Ground-state bootstrap of a soft mode with two components

On the whole of ℝ², with ħ = 1, H = ½(p_x² + p_y²) + V and
  V = 0.5(x² + y²) − 0.5(x² + y²)² + 2x²y² + 0.1(x² + y²)³ − 0.5x².
Bound the ground energy E₀ on both sides.

Bounds, including derived ones, are rounded outwards (lower ones down, upper ones up). Widths, growth factors and percentages come from the printed numbers, and keep two significant digits.

Expanded, V = 0.1x⁶ + 0.3x⁴y² + 0.3x²y⁴ + 0.1y⁶ − 0.5x⁴ + x²y² − 0.5y⁴ + 0.5y². The ground state is invariant under y → −y and x → −x. The partial derivatives of V are
  V_x = 0.6x⁵ + 1.2x³y² + 0.6xy⁴ − 2x³ + 2xy²
  V_y = 0.6x⁴y + 1.2x²y³ + 0.6y⁵ + 2x²y − 2y³ + y
Stationarity, ⟨[H, O]⟩ = 0, gives
  O = xp_x: ⟨p_x²⟩ = 0.6⟨x⁶⟩ + 1.2⟨x⁴y²⟩ + 0.6⟨x²y⁴⟩ − 2⟨x⁴⟩ + 2⟨x²y²⟩
  O = yp_y: ⟨p_y²⟩ = 0.6⟨x⁴y²⟩ + 1.2⟨x²y⁴⟩ + 0.6⟨y⁶⟩ + 2⟨x²y²⟩ − 2⟨y⁴⟩ + ⟨y²⟩
So E₀ = ⟨ε⟩, with ε = 0.4x⁶ + 1.2x⁴y² + 1.2x²y⁴ + 0.4y⁶ − 1.5x⁴ + 3x²y² − 1.5y⁴ + y².

Every state has ⟨O†O⟩ ≥ 0, and the ground state also has ⟨O†[H, O]⟩ ≥ 0, as O cannot lower its energy. For O = ∂_x + W, with a polynomial W, these are ⟨P⟩ ≥ 0 and ⟨N⟩ ≥ 0, where
  P = xV_x + W² − W_x, N = ½V_xx − 2WV_x + 0.5|∇W|², and likewise in the other variables.

From below:
  O = ∂_x − 0.18x + 0.18x³ + 0.81xy²: P₁ = 0.6324x⁶ + 1.4916x⁴y² + 1.2561x²y⁴ − 2.0648x⁴ + 1.7084x²y² − 0.5076x² − 0.81y² + 0.18
  O = ∂_y + 0.75y + 0.8x²y − 0.11y³: P₂ = 1.24x⁴y² + 1.024x²y⁴ + 0.6121y⁶ + 3.2x²y² − 2.165y⁴ − 0.8x² + 1.8925y² − 0.75
  ε − 0.5P₁ − 0.5P₂ = 0.0838x⁶ − 0.1658x⁴y² + 0.05995x²y⁴ + 0.09395y⁶ − 0.4676x⁴ + 0.5458x²y² − 0.4175y⁴ + 0.6538x² + 0.45875y² + 0.285
This equals 0.26 + Σ vᵀGv, where the positive pivots of G's Gaussian elimination show that it is a sum of squares:
  v = (y², 1), G = [0.0025, −0.005625; −0.005625, 0.025], pivots ≈ 0.0025, 0.012
  v = (xy², x³, x), G = [0.09195, −0.0854, 0.2379; −0.0854, 0.0838, −0.2338; 0.2379, −0.2338, 0.6538], pivots ≈ 0.092, 0.0045, 0.0015
  v = (y³, x²y, y), G = [0.09395, −0.016, −0.21; −0.016, 0.005, 0.035; −0.21, 0.035, 0.47], pivots ≈ 0.094, 0.0023, 3.5×10⁻⁴
Hence E₀ ≥ 0.26.

From above:
  O = ∂_x + 3.6x − 0.2xy²: N₃ = 0.24x⁶y² + 0.48x⁴y⁴ + 0.24x²y⁶ − 4.32x⁶ − 9.44x⁴y² − 3.52x²y⁴ + 15.9x⁴ − 12.52x²y² + 0.32y⁴ − 3x² + 0.28y² + 6.48
  O = ∂_y + 2.5y + 0.1x²y: N₄ = −0.12x⁶y² − 0.24x⁴y⁴ − 0.12x²y⁶ − 3.4x⁴y² − 5.6x²y⁴ − 3y⁶ + 0.305x⁴ − 8.38x²y² + 11.5y⁴ + 1.25x² − 8y² + 3.625
  −ε − 0.094N₃ − 0.188N₄ = 0.00608x⁶ + 0.32656x⁴y² + 0.18368x²y⁴ + 0.164y⁶ − 0.05194x⁴ − 0.24768x²y² − 0.69208y⁴ + 0.047x² + 0.47768y² − 1.29062
This equals −1.9 + Σ vᵀGv:
  v = (y², x², 1), G = [0.10192, 0.05716, −0.24666; 0.05716, 0.03466, −0.139; −0.24666, −0.139, 0.60938], pivots ≈ 0.10, 0.0026, 0.012
  v = (x³, x), G = [0.00608, −0.0433; −0.0433, 0.325], pivots ≈ 0.0061, 0.017
  v = (y³, x²y, y), G = [0.164, 0.09184, −0.397; 0.09184, 0.32656, −0.181; −0.397, −0.181, 0.971], pivots ≈ 0.16, 0.28, 0.0038
Hence E₀ ≤ 1.9.

Give weight 1 to x and y and weight 3 to each momentum. Both conditions, for all O up to a total weight, and stationarity, for products of two such O, form a semidefinite program in the moments. Its least and greatest ⟨H⟩ bound E₀, and its duals are checked exactly. The width between the bounds is relative to the zero-point energy, E₀ − min V ≈ 2.47.

constraints | free moments | lower | upper | width | seconds
⟨V⟩ with position moments only | 9 | −1.8519 | none | — | 0.02
weight 3, without ⟨O†[H, O]⟩ ≥ 0 | 9 | 0.28 | none | — | 0.03
weight 3 (12 operators) | 12 | 0.28 | 1.39 | 0.45 | 0.06
weight 4 (21 operators) | 21 | 0.42 | 0.96 | 0.22 | 0.09
weight 5 (33 operators) | 31 | 0.608 | 0.81 | 0.082 | 0.2
weight 6 (51 operators) | 42 | 0.6179 | 0.659 | 0.017 | 0.4
weight 7 (75 operators) | 57 | 0.620315 | 0.62050 | 7.5×10⁻⁵ | 0.9
weight 8 (105 operators) | 75 | 0.62033356 | 0.6203414 | 3.2×10⁻⁶ | 2
weight 9 (145 operators) | 93 | 0.62033448 | 0.62033452 | 1.6×10⁻⁸ | 8

Trial states give E₀ ≤ 0.74 (Hartree product) and E₀ ≤ 0.62033454 (60 oscillator states a variable). The bootstrap's upper bound passes the first at weight 6.

With constraints left out at weight 7, each bound's distance from the opposite end of the best interval, [0.62033448, 0.62033452], grows by the factor in brackets:

restriction | lower | upper
momenta appear in no product | 0.583 (×1900) | 1.25 (×3800)
no O above weight 3 mixes variables | 0.6164 (×200) | 1.07 (×2700)
⟨O†O⟩ only without momenta | 0.6189 (×73) | 0.6293 (×54)
⟨O†[H, O]⟩ ≥ 0 only to weight 6, stationarity kept | 0.620294 (×2.1) | 0.6229 (×15)
no O of weight 7 acts on y | 0.61991 (×22) | 0.635 (×89)

The same constraints bound other means. The further columns are uncertified.

mean of | certified at weight 7 | a loose optimum at weight 3, without ⟨O†[H, O]⟩ ≥ 0 | Hartree product state
x² | [0.88802, 0.88897] | 1.201 | 0.78
y² | [0.36954, 0.36974] | 0.81 | 0.28
x²y² | [0.20172, 0.20184] | 0.11 | 0.22
x⁴ | [1.8831, 1.8858] | 3.462 | 1.44
p_x² | [0.41608, 0.41651] | 0.56 | 0.38

The loose optimum has ⟨x⁴⟩/⟨x²⟩² = 2.40, while the true ratio is in [2.382, 2.392]. The variance of y is at least 0.369, so the dipole sum rule makes its polarizability at least 4 × 0.369² ≥ 0.544. A Gaussian with variances 0.53 and 0.34 gives E₀ ≤ 0.783, above the best upper bound by 6.6% of the zero-point energy.